The dipole moment μ_z of iminoborane from energy bounds alone

Iminoborane, HBNH, is linear, in the order H–B–N–H′ along z. It has B–H = 1.18 Å, B–N = 1.24 Å and N–H′ = 1.00 Å. Ĥ is the Coulomb Hamiltonian of 10 electrons (4 more are frozen) in 9 orbitals: 3σ² 4σ² 5σ² 1π⁴ of Hartree–Fock (RHF) in cc-pVDZ, and the span of their 4 most occupied MP2 natural virtuals. Its rounded integrals define a finite-basis problem, not the continuum one. Energies are in mEh, with totals counted from E(RHF) = −80.300 Eh. The Fock levels are 3σ −1107 (62% on N), 4σ −730 (57% on N), 5σ −606, 1π −421 (72% on N), 2π 423 (68% on B), 6σ 664 (54% on H′) and 7σ 816 (55% on B). Percentages are uncertified weights of orbitals on atoms and, below, of vectors in excitations i → a of the RHF determinant (only the largest are listed).

ψ is the lowest of 1436 ¹A₁ states (in C₂v), and A is the dipole moment μ_z, Σqz over all charges q, about the centre of nuclear charge (in D). Operators are projected on these states. Enclose ⟨A⟩ in ψ from the concavity of the lowest energy of Ĥ + λA, using a sharp floor under the second level and these trial states, found anew at each λ in fixed orbitals: configuration interaction truncated by excitation rank. Bounds are rounded outwards. Widths are taken from the printed bounds; other table entries, intermediate steps and diagnostics use unrounded values.

As exceptions, the worked example's bounds on ⟨A⟩, its δ, each λ* and ratios quoted in the text come from the printed numbers. The Ritz bound U is rounded up, and Temple's L down.

Shell by shell, RHF gives 1.453 (frozen electrons) − 2×2.263 (3σ) − 2×2.934 (4σ) + 2×6.872 (5σ) − 4×1.229 (1π) ≈ −0.11. A's spectrum lies between A₋ = −34.3 and A₊ = 28.8. With ψ as a trial state, the lowest ¹A₁ level of Ĥ + λ(A + 0.1) obeys E₀(λ) ≤ E₀(0) + λ(⟨A⟩ + 0.1). So ⟨A⟩ is enclosed by a Ritz bound U ≥ E₀(0) and Temple's L = E − σ²/(β − E) ≤ E₀(±λ), where E and σ are a trial state's mean energy and spread. β is the second level (at λ = 0, 97% 1π → 2π) rounded down, and is proved by an untimed Cholesky factorization after lifting the lowest state. λ is in mEh per D.

CISDT (298 functions) has U = −113.7. At λ = 50, L = −189.19 − 130.33²/(270 + 189.19) ≈ −226.2, so ⟨A⟩ ≥ −0.1 + (−226.2 + 113.7)/50 ≈ −2.4. At λ = −50, L = −210.80 − 161.75²/(195 + 210.80) ≈ −275.3, so ⟨A⟩ ≤ −0.1 + (−113.7 + 275.3)/50 ≈ 3.2.
λ | E | σ | β | L | ⟨A⟩
−200 | −1487.0 | 372 | −1205 | −1977.6 | ≤ 9.3
−100 | −476.7 | 166 | −132 | −556.2 | ≤ 4.4
−50 | −210.8 | 162 | 195 | −275.3 | ≤ 3.2
−20 | −131.7 | 166 | 309 | −194.2 | ≤ 4.0
−10 | −119.2 | 164 | 334 | −178.5 | ≤ 6.4
0 | −113.7 | 160 | 352 | −168.6 | –
10 | −115.2 | 154 | 364 | −164.7 | ≥ −5.2
20 | −123.5 | 147 | 370 | −167.5 | ≥ −2.8
50 | −189.2 | 130 | 270 | −226.2 | ≥ −2.4
100 | −441.1 | 148 | −388 | −853.8 | ≥ −7.6
200 | −2233.3 | 414 | −2100 | −3517.2 | ≥ −17.2

Summed over excited states, the uncertified curvature −E₀″(0) is χ = 2×3.29²/694 (80% 1π → 2π) + 2×1.39²/905 (80% 5σ → 6σ) + 2×1.18²/1005 (84% 1π² → 2π²) + 2×3.45²/1006 (67% 4σ → 6σ) + … ≈ 0.0679. If the uncertainty δ = U − L(0) = 54.9 and χ stayed constant, ±λ would give a width of 2δ/λ + χλ, which is least, 5.5, at λ* = √(109.8/0.0679) ≈ 40. Of the actual 5.6, rounding aside, about 62% comes from curvature, 33% from the errors of L and the rest from the error of U. Upper bounds E cannot replace L: doing so at λ = ±1 would claim [0.066, 0.136], and miss the true 0.158.

For each trial space, trying round λ in a range set by λ*, the excitation gap and A's spread, and with the width in units of 0.272, the distance from RHF's −0.114 to the uncertified true 0.158:
trial | dimension | ms each | δ | λ* | best λ tried | lower | upper | width
RHF | 1 | <0.1 | 720 | 150 | ±50 | −27 | A₊ | 210
CISD | 78 | 0.4 | 60 | 42 | ±50 | −3.8 | 4.2 | 29
CISDT | 298 | 3 | 55 | 40 | ±50 | −2.4 | 3.2 | 21
CISDTQ | 751 | 31 | 2.8 | 9.1 | ±10 | −0.6 | 0.8 | 5.1
CISDTQ5 | 1163 | 130 | 1.8 | 7.3 | ±10 | −0.4 | 0.7 | 4.0
CISDTQ56 | 1380 | 220 | 0.043 | 1.1 | ±1 | 0.08 | 0.24 | 0.59

From CISDT to CISDTQ56, δ shrinks 1300-fold and the width 35-fold. The RHF value, −0.114, is first excluded by CISDTQ56, and that proves that correlation in this space raises ⟨A⟩ by 0.19 to 0.36 D. ⟨A⟩ is positive, as CISDTQ56 is the first to prove, so that the H end is the negative one; RHF has it wrong. Of the uncertified shift, 0.272, changes of occupation (chiefly 4σ −0.020, 1π −0.092, 2π +0.092, 6σ +0.021 and 7σ +0.018) supply 0.176. The other 0.096 is off-diagonal, A_pq times the density matrix, with its largest terms from 1π–2π (4×2.33×0.00870 ≈ 0.081), 4σ–5σ (2×2.42×0.00488 ≈ 0.024) and 5σ–7σ (2×1.54×(−0.00590) ≈ −0.018).

Varying B–N, with new orbitals but λ kept near its best value above, CISDTQ56 gives:
B–N | RHF value | β − U | δ | λ | lower | upper
1.10 Å | 0.49 | 564 | 0.022 | ±1 | 0.60 | 0.72
1.24 Å | −0.11 | 473 | 0.043 | ±1 | 0.08 | 0.24
1.50 Å | −1.27 | 342 | 0.21 | ±2 | −0.90 | −0.50
1.70 Å | −2.12 | 264 | 0.70 | ±5 | −1.62 | −0.74
2.00 Å | −3.27 | 175 | 3.1 | ±5 | −2.6 | −0.4

So ⟨A⟩ falls at each step up to 1.50 Å, and it has opposite signs at 1.24 Å and 1.50 Å.